Is the CCSD density matrix that of any state? Beryllium dihydride (BeH₂) with H1–Be–H2 at 120°, (4e, 6o)

The model geometry is linear, with these bond lengths in Å: each Be–H 1.34. From there the angle H1–Be–H2 is set to 120°. H is the Coulomb Hamiltonian of 4 electrons in the 6 natural orbitals of a ¹A₁ CASSCF/cc-pVDZ solution, with 1 inner orbital (1 a₁) kept full. This finite model is defined by its integrals in double precision, and its lower bounds say nothing about the continuum.

Orbitals (C2v labels; main atomic weights):
1 (a₁): σ(Be–H); H 1s 58%, Be 2s 40%
2 (b₂): σ(Be–H); H 1s 82%, Be 2p 17%
3 (a₁): σ*(Be–H); Be 2s 54%, H 1s 36%
4 (b₂): σ*(Be–H); Be 2p 80%, H 1s 16%
5 (b₁): Be 2pπ
6 (a₁): Be 2p

The determinant Φ with occupations |220000⟩ lies at −15.7338 hartree. E is H's lowest singlet eigenvalue, in millihartree (mEh) from there, and −E will be called the correlation energy. Which positivity conditions do the CCSD moments break, and does that take the CCSD energy below E?

Energy bounds are rounded outwards (lower ones down, upper ones up), and the Hartree–Fock, MP2, CCSD and CCSD(T) energies towards E. The bounds' gaps, and the percentages that follow, come from the printed numbers.

⟨H⟩ is linear in the one- and two-electron density matrices (the moments), so its minimum under conditions that every state obeys is a lower bound, here certified in interval arithmetic. The minimizing moments are called the optimum. With annihilators a, occupations n = a†a and their total N, ⟨B†B⟩ ≥ 0 for any linear combination B of monomials aa (D), a†a† (Q) or a†a (G). For aaa (T1) or a†aa (T2), the three-electron terms cancel in ⟨B†B + BB†⟩ ≥ 0. The moments are spin-invariant, and obey the sum rules ⟨X(N − 4)⟩ = ⟨XS_z⟩ = 0 for X = 1 or a†a.

Full CI (37 ¹A₁ functions) gives a state Ψ with the leading weights |220000⟩ 0.969, |111100⟩ 0.012, |202000⟩ 0.0048, |022000⟩ 0.0032, |200200⟩ 0.0032, |020020⟩ 0.0028. Ψ proves E ≤ −38.521 and is numerically exact, so a lower bound's gap to that is its own slack. MP2, CCSD (iterated from the CISD amplitudes) and CCSD(T) are floating-point values for the same H, on the restricted Hartree–Fock solution that Φ relaxes to. Its HOMO–LUMO gap is 0.73 hartree. In mEh from Φ, it lies at −0.075, MP2 at −25.738, CCSD at −38.371 and CCSD(T) at −38.476.

The CCSD moments are symmetrized matrix elements between its left (Λ) and right states. They obey the sum rules and give its energy, but since the two states differ, squares need not be positive. Like the optima, they are uncertified. In this selection, n with no arrow counts both spins, and S is an orbital's spin.
rounded mean of | Ψ | CCSD | DQG+T1+T2 | DQG
n₁ | 1.969 | 1.969 | 1.969 | 1.968
n₂ | 1.968 | 1.969 | 1.968 | 1.962
n₃ | 0.028 | 0.028 | 0.028 | 0.031
n₄ | 0.021 | 0.021 | 0.021 | 0.023
n₅ | 0.006 | 0.006 | 0.006 | 0.008
n₆ | 0.006 | 0.006 | 0.006 | 0.009
a†₃↑a†₃↓a₂↓a₂↑ | −0.069 | −0.069 | −0.069 | −0.070
a†₃↑a†₃↓a₁↓a₁↑ | −0.057 | −0.057 | −0.057 | −0.054
a†₄↑a†₄↓a₂↓a₂↑ | −0.056 | −0.056 | −0.056 | −0.054
S₃·S₄ | −0.009 | −0.009 | −0.009 | −0.010
S₁·S₂ | −0.009 | −0.009 | −0.009 | −0.006

An eigenvalue is the least value of a condition's mean square over B with coefficients of norm 1. For the CCSD moments:
condition | eigenvalue | its operator B
D | −0.00002 | 0.98 a₄↓a₄↑ + 0.13 a₅↓a₅↑ + …
Q | above −10⁻⁵ | –
G | −0.00002 | 0.54 a†₁↑a₄↑ + 0.54 a†₁↓a₄↓ − 0.34 a†₂↑a₆↑ − 0.34 a†₂↓a₆↓ − 0.30 a†₂↑a₃↑ + …
T1 | above −10⁻⁵ | –
T2 | −0.00003 | 0.56 n₄↑a₂↑ + 0.53 n₄↓a₂↑ − 0.34 a†₄↓a₃↓a₁↑ − 0.29 a†₄↑a₃↑a₁↑ + 0.18 n₃↑a₂↑ + …

CCSD violates D, for example on orbitals 1, 2 [σ(Be–H)] and 4 [σ*(Be–H)]. Take B₁ = a₁↓a₁↑, B₂ = a₂↓a₂↑ and B₃ = a₄↓a₄↑.
rounded mean of | Ψ | CCSD
B₁†B₁ = n₁↑n₁↓ | 0.978506 | 0.978674
B₂†B₂ = n₂↑n₂↓ | 0.978188 | 0.978340
B₃†B₃ = n₄↑n₄↓ | 0.004721 | 0.004671
B₁†B₂ = a†₁↑a†₁↓a₂↓a₂↑ | 0.008259 | 0.008397
B₁†B₃ = a†₁↑a†₁↓a₄↓a₄↑ | −0.037651 | −0.038088
B₂†B₃ = a†₂↑a†₂↓a₄↓a₄↑ | −0.056344 | −0.056329
For B = 2B₁ + 3B₂ + 51B₃, the last column gives ⟨B†B⟩ = 4×0.978674 + 9×0.978340 + 2601×0.004671 + 12×0.008397 − 204×0.038088 − 306×0.056329 = −0.036835, against 0.174077 in Ψ.

CCSD violates G, for example on orbitals 2 [σ(Be–H)] and 5 [Be 2pπ]. Take B₁ = a†₅↓a₂↓ and B₂ = a†₂↑a₅↑.
rounded mean of | Ψ | CCSD
B₁†B₁ = n₂↓(1−n₅↓) = n₂↓ − n₂↓n₅↓ | 0.981413 | 0.981647
B₂†B₂ = (1−n₂↑)n₅↑ = n₅↑ − n₂↑n₅↑ | 0.000416 | 0.000356
B₁†B₂ = a†₂↓a₅↓a†₂↑a₅↑ = a†₂↑a†₂↓a₅↓a₅↑ | −0.018531 | −0.018843
In the last column the cross term's size exceeds the Cauchy–Schwarz limit √(0.981647×0.000356) = 0.018694. For B = B₁ + 49B₂, ⟨B†B⟩ = 0.981647 + 2401×0.000356 − 98×0.018843 = −0.010211, against 0.164191 in Ψ.

The lower bounds L are:
conditions | L | gap over −E | seconds
DQ | −60.882 | 58% | 0.08
DQG | −40.642 | 5.5% | 0.1
DQG+T1 | −39.552 | 2.7% | 0.2
DQG+T1+T2 | −38.534 | 0.034% | 0.7
Each comes with an identity ⟨H⟩ − L = a sum of squares, which holds for any moments that obey the sum rules. Split by condition, the certificates found give, in mEh:
certificate | moments | D | Q | G | T1 | T2 | rounding | ⟨H⟩ − L
DQ | Ψ | 17.124 | 5.236 | – | – | – | 0.001 | 22.361
DQ | CCSD | 17.196 | 5.315 | – | – | – | 0.000 | 22.511
DQG | Ψ | 0.454 | 0.254 | 1.412 | – | – | 0.001 | 2.121
DQG | CCSD | 0.501 | 0.260 | 1.510 | – | – | 0.000 | 2.271
DQG+T1 | Ψ | 0.171 | 0.053 | 0.609 | 0.197 | – | 0.001 | 1.031
DQG+T1 | CCSD | 0.223 | 0.076 | 0.675 | 0.207 | – | 0.000 | 1.181
DQG+T1+T2 | Ψ | 0.001 | 0.000 | 0.000 | 0.002 | 0.009 | 0.001 | 0.013
DQG+T1+T2 | CCSD | 0.013 | 0.000 | 0.001 | 0.004 | 0.145 | 0.000 | 0.163

CCSD is at least 0.150 mEh above E (about 0.39% of −E), although no state has its moments. CCSD(T) is at least 0.045 mEh above E (about 0.12% of −E). MP2 is at least 12.783 mEh above E (about 33% of −E).